O(3) quantum rotors on the triangular lattice

Each site of the infinite triangular lattice has a unit vector n with 3 components, whose squared angular momentum L² has levels l(l + 1). A site has 6 neighbours.
H = ½ Σ L_i² − (1/3) Σ_⟨ij⟩ n_i·n_j.
Bound the ground-state energy per site, e.

Bounds are rounded outwards (lower ones down, upper ones up). Gaps come from the printed bounds.

Write the coupling as −n·γn, where the matrix γ has 1/6 on bonds. Then −1 ≤ γ ≤ 1, and dropping L² gives e ≥ −1. Next give each bond the share |γ_ij| of its ends' kinetic energy. Its ground state is rotation invariant, and there it is |γ_ij| times the pendulum L² − 2 cos θ, with cos θ = n_i·n_j, which is tridiagonal on the zonal harmonics C_l, since cos θ C_l = ((l + 1)C_(l+1) + l C_(l−1))/(2l + 1). Its off-diagonal entries are negative, so putting any positive numbers in place of the C_l bounds it by the least ratio of a row's value to its C_l. Successive ratios C_l/C_(l−1) = 0.279, 0.124, 0.0751, 1, 1, … give at least −0.5581. The shares add up to ½ per site, so e ≥ −0.280.

Completing a square gives L_i² ≥ div F_i − F_i² for any tangent field F_i. For a matrix B = b(γ), let F_i be the part of (Bn)_i tangent to the sphere, and s = n_i·(Bn)_i. Then L_i² ≥ 2(B_ii − s) + s² − (Bn)_i², and s² − 2s ≥ −1. What is left of H is a quadratic form in unit vectors, which its extreme eigenvalue bounds, so
e ≥ tr b − 1/2 − ½ max(b² + 2γ),
with the trace taken per site and the maximum over −1 ≤ γ ≤ 1. Closed walks give tr γ² = 6/6² = 1/6, tr γ³ = 12/6³ = 1/18, tr γ⁴ = 90/6⁴, tr γ⁵ = 360/6⁵ and tr γ⁶ = 2040/6⁶, while tr γ = 0.
b = 1.381 − 0.724γ has tr b = 1.381 and b² + 2γ = 1.907161 + 0.000312γ + 0.524176γ² ≤ 2.4317, so e ≥ −0.335.
b = 1.443 − 0.762γ − 0.365γ² has tr b ≈ 1.38217 and b² + 2γ = 2.082249 − 0.199132γ − 0.472746γ² + 0.55626γ³ + 0.133225γ⁴ ≤ 2.0999, so e ≥ −0.168.
b = 1.439 − 0.711γ − 0.296γ² − 0.164γ³ has tr b ≈ 1.38056 and b² + 2γ = 2.070721 − 0.046258γ − 0.346367γ² − 0.05108γ³ + 0.320824γ⁴ + 0.097088γ⁵ + 0.026896γ⁶ ≤ 2.0724, so e ≥ −0.156.
The spherical model's b = √(2 − 2γ) has tr b ≥ 1.3685 by Gauss quadrature, so e ≥ −0.132, which is the spin-wave energy less 1/2.

From above, independent rotors with |ψ|² = exp(κ cos θ) have ⟨cos θ⟩ = m(κ) = coth κ − 1/κ and energy ¼κm − m². At κ = 1.5, m = 0.4381 and e ≤ −0.027. Let h = 2γn. The Jastrow state |ψ|² = exp(½β Σ n·h) has, by parts, the energy (¼β − ½)⟨n·h⟩. Take β = 0.84. Given the neighbours, n·h has the mean |h|m(β|h|). As m(x)/x falls, |h| ≤ 2, and ⟨h²⟩ ≥ 2/3 by Griffiths' inequality, ⟨n·h⟩ ≥ (1/3)m(1.68) ≥ 0.1589, and e ≤ −0.046. Let |ψ|² be the distribution of the directions of Gaussian vectors, each component with covariance R = (2 + 0.18 − 2γ)^(−1/2). Their correlation ρ ≥ 0.1356 across bonds gives ⟨n_i·n_j⟩ = (8/(3π))ρ ₂F₁(½, ½; 5/2; ρ²) ≥ 0.1153. The kinetic energy is ⅛ of the Fisher information under rotations, which forgetting the lengths can't raise. So it is at most ¾(R_ii (R⁻¹)_ii − 1) ≤ 0.06497, and e ≤ 0.06497 − 0.1153 ≤ −0.050.

The table collects the lower bounds, by the degree of b. Gaps to −0.050 are relative to the best trial state's |e|, 0.050.
method | e ≥ | gap | seconds
single bonds | −0.280 | 460% | –
degree 1 | −0.335 | 570% | 0.007
degree 2 | −0.168 | 236% | 0.008
degree 3 | −0.156 | 212% | 0.01
degree 5 | −0.139 | 178% | 0.02
degree 8 | −0.134 | 168% | 0.07
square root | −0.132 | 164% | 0.08
So −0.132 ≤ e ≤ −0.050. Second-order perturbation theory gives −(3 × 1/9)/6 ≈ −0.056, which isn't excluded. Spin waves give −1 + 1.369 ≈ 0.37, above a trial state.

With the coupling scaled, and the better lower bound's gap relative to the size of the upper bound:
factor | e ≥ (bonds) | e ≥ (square root) | e ≤ | state | gap
1/8 | −0.00521 | −0.00136 | −0.00086 | Jastrow | 58%
1/4 | −0.02055 | −0.00570 | −0.00341 | Jastrow | 67%
1/2 | −0.0791 | −0.0254 | −0.0130 | Jastrow | 95%
2 | −0.855 | −0.565 | −0.401 | product | 41%
4 | −2.262 | −1.763 | −1.560 | product | 13%
16 | −12.26 | −11.03 | −10.72 | product | 2.9%